The best order of 4 unequal inverse-square repellers in a linear harmonic trap

4 classical particles move on the x axis: 1 of kind A (charge q = 4, trap energy 2x²), 2 of kind B (charge q = 6, trap energy 3x²) and 1 of kind C (charge q = 9, trap energy 4.5x²). A pair at distance r adds qq′/r². Find the order in the ground state, and enclose its energy E₀.

Bounds, including the cost of other orders, are rounded outwards (lower ones down, upper ones up), and the closest rival's energy down and its slack up. Percentages come from the printed bounds.

Clusters first. Write each trap energy as kx²/2. The k total 25, so Lagrange's identity bounds the trap energy below by Σ_pairs kk′r²/50, and each pair can be minimized alone.
pair | number | energy | best r | minimum
AB | 2 | (12/25)r² + 24/r² | 2.659 | 6.7882
AC | 1 | (18/25)r² + 36/r² | 2.659 | 10.1823
BB | 1 | (18/25)r² + 36/r² | 2.659 | 10.1823
BC | 2 | (27/25)r² + 54/r² | 2.659 | 15.2735
So E₀ ≥ 64.48. The sum of a triple's three such pair energies has the minimum (certified as below) ABB 28.648 (×1), ACB 37.747 (×2), BCB 48.567 (×1). Each pair lies in 2 triples, and dividing the total by 2 gives E₀ ≥ 76.35.

In a fixed order each pair energy is convex in x′ − x, so it lies above its tangent at trial positions, a constant force 2qq′/r³. The particles then decouple. With G the net force on one from the others, minimizing kx²/2 − Gx gives E ≥ E_trial − Σ (kx − G)²/(2k) for that whole order. Take ABCB at −3.01, −1.33, 0.53, 2.53. For each later particle, a row gives the distance, the pair energy and the force on that particle.
A₁ | 1.68, 8.5034, 10.123 | 3.54, 2.8727, 1.623 | 5.54, 0.782, 0.282
B₂ | 1.86, 15.6087, 16.784 | 3.86, 2.4162, 1.252
C₃ | 2, 13.5, 13.5
particle | G | kx | slack
A₁ | −12.028 | −12.04 | 1.80×10⁻⁵
B₂ | −7.913 | −7.98 | 0.000374
C₃ | 4.907 | 4.77 | 0.00104
B₄ | 15.034 | 15.18 | 0.00178
The rows' pair energies sum to 12.1581 + 18.0249 + 13.5, and the trap adds 43.8937. The minimum for ABCB is therefore in [87.5734, 87.5767].

trial for ABCB | lower | upper | gap/E₀
equal spacing 1.8 from −3, matched to the equilibrium | 82.2 | 88.4 | 7.1%
equilibrium rounded to 0.1 | 86.93 | 87.65 | 0.82%
equilibrium rounded to 0.01 | 87.5734 | 87.5767 | 0.0038%
equilibrium rounded to 0.001 | 87.576018 | 87.576059 | 4.7×10⁻⁵%
Measured from the final upper bound, the cluster bounds leave 26% and 13%.

The closest rival, ACBB, taken at −2.91, −1.01, 0.84, 2.61, has the unbalanced forces −0.053, 0.253, −0.057, −0.114, so it can't go below its energy less its slack, 87.936 − 0.006 = 87.93. Certifying all 6 orders (up to reflection) at their equilibria, in interval arithmetic, took under 0.01 s.
rank | order | spacings | E, at least
1 | ABCB | 1.68, 1.86, 1.99 | 87.576054
2 | ACBB | 1.90, 1.85, 1.77 | 87.935
3 | BACB | 1.57, 1.66, 1.99 | 89.46
4 | ABBC | 1.66, 1.64, 1.88 | 90.28
5 | BABC | 1.55, 1.46, 1.87 | 92.35
6 | BBAC | 1.74, 1.45, 1.68 | 92.50
The first equilibrium's energy is at most 87.576055. So 87.576054 ≤ E₀ ≤ 87.576055, and the ground state is ABCB. Any inequivalent order costs at least 0.35 more, about 0.40% of E₀.